Delsarte–Yudin bounds for 25 particles on the sphere S² with the dome-shaped repulsion max(0, 1 − (r/1.1)²)²

N = 25 classical particles lie on the unit sphere in ℝ³, and r is the chord between two. The energy E sums max(0, 1 − (r/1.1)²)² over all 300 pairs, and E₀ is its minimum. Particles may coincide.

Bounds are rounded outwards (lower ones down, upper ones up). Gaps and the slack on the trial come from the printed bounds, and shares of the slack are rounded so that they add up.

Write max(0, 1 − (r/1.1)²)² as f(t), with t = x·y = 1 − r²/2. The zonal polynomials of S² are P₁ = t, P₂ = (3t² − 1)/2, P₃ = (5t³ − 3t)/2, P₄ = (35t⁴ − 30t² + 3)/8, P₅ = (63t⁵ − 70t³ + 15t)/8, … By the addition theorem, each structure factor S_k = 1 + (2/25) Σ_pairs P_k(t) is a sum of squares. For h = Σ c_k P_k,
E = 312.5 c₀ − 12.5 h(1) + Σ_pairs (f − h) + 12.5 Σ_(k≥1) c_k S_k,
so E₀ ≥ 312.5 c₀ − 12.5 h(1) if h ≤ f and c₁, c₂, … ≥ 0. Numerically f = 0.101 + 0.257 P₁ + 0.303 P₂ + 0.240 P₃ + 0.122 P₄ + 0.0190 P₅ − 0.0282 P₆ − 0.0245 P₇ − 0.00154 P₈ + … The negative P₆ term rules out h = f.

Linear programs find h, and interval arithmetic proves h ≤ f. The dual optimum (uncertified) gives a particle w partners at each contact point t, and its first negative S_k shows the least degree worth trying next. Up to degree 2 nothing beats h = 0 noticeably.
degree | t (w) with w ≥ 0.01 | f(t) | lower bound | next S_k ≤ −0.002 (k ≤ 30) | seconds
3 | −0.599 (11.9), 0.504 (12.1) | 0, 0.032 | 4.8 | S₄ = −7.4 | 0.06
4 | −1 (2.4), −0.376 (11.4), 0.532 (9.6), 1 (0.58) | 0, 0, 0.051, 1 | 13.39 | S₅ = −4.1 | 0.05
5 | −0.935 (3), −0.389 (10), 0.47 (10), 1 (1) | 0, 0, 0.015, 1 | 14.384 | S₈ = −3.1 | 0.05
8 | −1 (1.7), −0.741 (2), −0.377 (9.2), 0.466 (10), 1 (1) | 0, 0, 0, 0.014, 1 | 14.432 | S₉ = −1.8 | 0.07
11 | −0.986 (2.2), −0.485 (7.5), −0.285 (3.2), 0.461 (10.1), 1 (1) | 0, 0, 0, 0.012, 1 | 14.476 | S₁₄ = −0.19 | 0.06
15 | −1 (0.59), −0.98 (1.6), −0.483 (7.6), −0.28 (3), 0.461 (10.1), 1 (1) | 0, 0, 0, 0, 0.012, 1 | 14.477 | S₂₀ = −0.13 | 0.07
30 | −1 (0.71), −0.979 (1.5), −0.482 (7.7), −0.278 (3), 0.461 (10.1), 1 (1) | 0, 0, 0, 0, 0.012, 1 | 14.477 | – | 0.1

The best of 300 descents puts the particles on 12 sites, to within r = 0.02: 1 site holding 3 and 11 sites holding 2. Pairs of sites lie at t = −1 (×1), −1.000 (×5), −0.463 (×5), −0.452 (×5), −0.445 (×10), −0.440 (×5), −0.437 (×5), 0.437 (×5), 0.441 (×5), 0.450 (×5), 0.452 (×15). Its S_k start 0.029, 0.034, 0.040, 0.048, 0.065, 11, 0.020, 0.034. Its verified energy gives 14.477 ≤ E₀ ≤ 14.954. Relative to the upper bound, the gap is 68% at degree 3, 10% at 4, 3.8% at 5, 3.5% at 8, 3.2% at 11, 3.2% at 15 and 3.2% at 30.

A short certificate is exactly
h = 0.08613 + 0.2302 P₁ + 0.288 P₂ + 0.2368 P₃ + 0.1238 P₄ + 0.033 P₅ + 0.0019 P₈,
with h ≤ f proved on 14 subintervals. It has h(1) = 0.99983 against f(1) = 1, so E₀ ≥ 14.417. Its slack on the trial is 0.537. From unrounded values, the S_k supply 80.0% of that, including S₁ (15.6%), S₂ (23.1%), S₃ (22.2%), S₄ (14.0%) and S₅ (5.0%). The table shares out the rest, assigning the trial's pairs to the nearest local minimum of f − h.
t | P₁, P₂, P₃, P₄, P₅, P₈ | f | h | pairs | share of slack
−1 | −1, 1, −1, 1, −1, 1 | 0 | −0.00017 | 26 | 0.8%
−0.74 | −0.74, 0.321, 0.097, −0.367, 0.411, 0.229 | 0 | −0.00009 | 0 | 0%
−0.377 | −0.377, −0.287, 0.432, −0.07, −0.298, −0.281 | 0 | −0.00005 | 130 | 3.7%
0.466 | 0.466, −0.174, −0.446, −0.233, 0.161, −0.16 | 0.01377 | 0.01377 | 130 | 15.0%
1 | 1, 1, 1, 1, 1, 1 | 1.00000 | 0.99983 | 14 | 0.5%

The same h gives E₀ ≥ 0.043065N² − 0.499915N for every N.
N | lower | trial's sites × occupancy | upper
23 | 11.283 | 11×2 + 1×1 | 11.797
24 | 12.8074 | 12×2 | 12.8938
25 | 14.417 | 1×3 + 11×2 | 14.954
26 | 16.114 | 2×3 + 10×2 | 17.013
27 | 17.89 | 3×3 + 9×2 | 19.07

Must particles come close? If all pairs have r ≥ r₀, h ≤ f is only needed there, and degree 30 gives E ≥ 14.503 for r₀ = 0.05, E ≥ 14.621 for r₀ = 0.1 and E ≥ 15.235 for r₀ = 0.2. The last exceeds the upper bound, so every ground state has a pair with r < 0.2.